Inner projections for two electrons on a 3-sphere

Two electrons on the surface of a 3-sphere in ℝ⁴ have H = −½(∇₁² + ∇₂²) + V, with V = 3/r along the chord r, for unit radius. For a radius of 3 bohr the energy is E/9 hartree. E is the lowest level of symmetry ¹Fᵉ, whose states are functions of r times (ζ₁z₂ − ζ₂z₁)(ζ₁² − ζ₂²), with ζ = x + iy.

Bounds are rounded outwards (lower ones down, upper ones up). Gaps come from the printed numbers.

Write the state as f(r) times the free state with orbital momenta 1 and 3. On f, H = 9 + K + V, and means ⟨…⟩ have the weight r⁶(4 − r²)^(5/2) on [0, 2]. Here Krᵏ = ¼k(k + 12) rᵏ − k(k + 5) rᵏ⁻², so Kr = −6/r + (13/4)r and Kr² = −14 + 7r². Its levels are 0, 7, 16, … ⟨Krᵏ⟩ = 0 and ⟨r⟩ = μ = (65536/15015)/π ≈ 1.389328 give ⟨r⁻¹⟩ = (13/24)μ, ⟨r²⟩ = 2, ⟨r³⟩ = (32/15)μ, ⟨r⁴⟩ = 9/2 and ⟨r⁵⟩ = (256/51)μ.

Schwarz's inequality gives V ≥ |g⟩⟨g|/⟨g²/V⟩ for any g. Choosing g = (K − ε)f makes this weaker repulsion solvable: it lifts as many of K's levels above ε as the quadratic form G = ⟨fg⟩ + ⟨g²/V⟩ has negative directions. Try f = 1 + (1/2)r, with Kf = −3/r + (13/8)r and 1/V = r/3:
⟨f²⟩ = ⟨1 + r + (1/4)r²⟩ = 1 + μ + 1/2 = 3/2 + μ
⟨f Kf⟩ = ⟨−3/r − 3/2 + (13/8)r + (13/16)r²⟩ = −(13/8)μ − 3/2 + (13/8)μ + 13/8 = 1/8
⟨rf²⟩ = ⟨r + r² + (1/4)r³⟩ = μ + 2 + (8/15)μ = 2 + (23/15)μ
⟨rf Kf⟩ = ⟨−3 − (3/2)r + (13/8)r² + (13/16)r³⟩ = −3 − (3/2)μ + 13/4 + (26/15)μ = 1/4 + (7/30)μ
⟨r(Kf)²⟩ = ⟨9/r − (39/4)r + (169/64)r³⟩ = (39/8)μ − (39/4)μ + (169/30)μ = (91/120)μ.
So G ≈ 0.47619 − 3.2721ε + 1.3768ε², negative from 0.156 to 2.221. Hence E − 9 ≥ 2.220. This f has the exact cusp, so (K + V)f = 3/2 + (13/8)r, with mean 2.22358 and variance 0.00640. Temple's bound with the free level 7 is 2.222.

At ε = 2.222, one level must be lifted:
f = 1 + 0.47r − 0.023r²
g = −2.82/r − 1.9 + 0.48316r − 0.109894r²
⟨fg⟩ ≈ ⟨−2.82/r − 3.2254 − 0.34498r + 0.1608912r² − 0.06276286r³ + 0.002527562r⁴⟩ ≈ −5.67975
⟨g²/V⟩ ≈ ⟨2.6508/r + 3.572 + 0.2949925r − 0.4054019r² + 0.2170136r³ − 0.03539759r⁴ + 0.004025564r⁵⟩ ≈ 5.67789.
G ≈ −0.00186 < 0, so E − 9 ≥ 2.222. Bazley's projection on 1, 2, 4, 8 and 16 of K's eigenfunctions gives 2.159, 2.2146, 2.22205, 2.222686 and 2.2227182.

Building f from the first n of 1, r, r², …, with Rayleigh–Ritz in the same, encloses E − 9. Gaps are relative to V's shift of this level, about 2.22.
n | lower | upper | gap | time
2 | 2.22256 | 2.22275 | 0.0086% | 10 ms
3 | 2.2227175 | 2.2227196 | 9.5×10⁻⁵% | 10 ms
4 | 2.222719300 | 2.222719338 | 1.7×10⁻⁶% | 10 ms
So 11.222719300 ≤ E ≤ 11.222719338.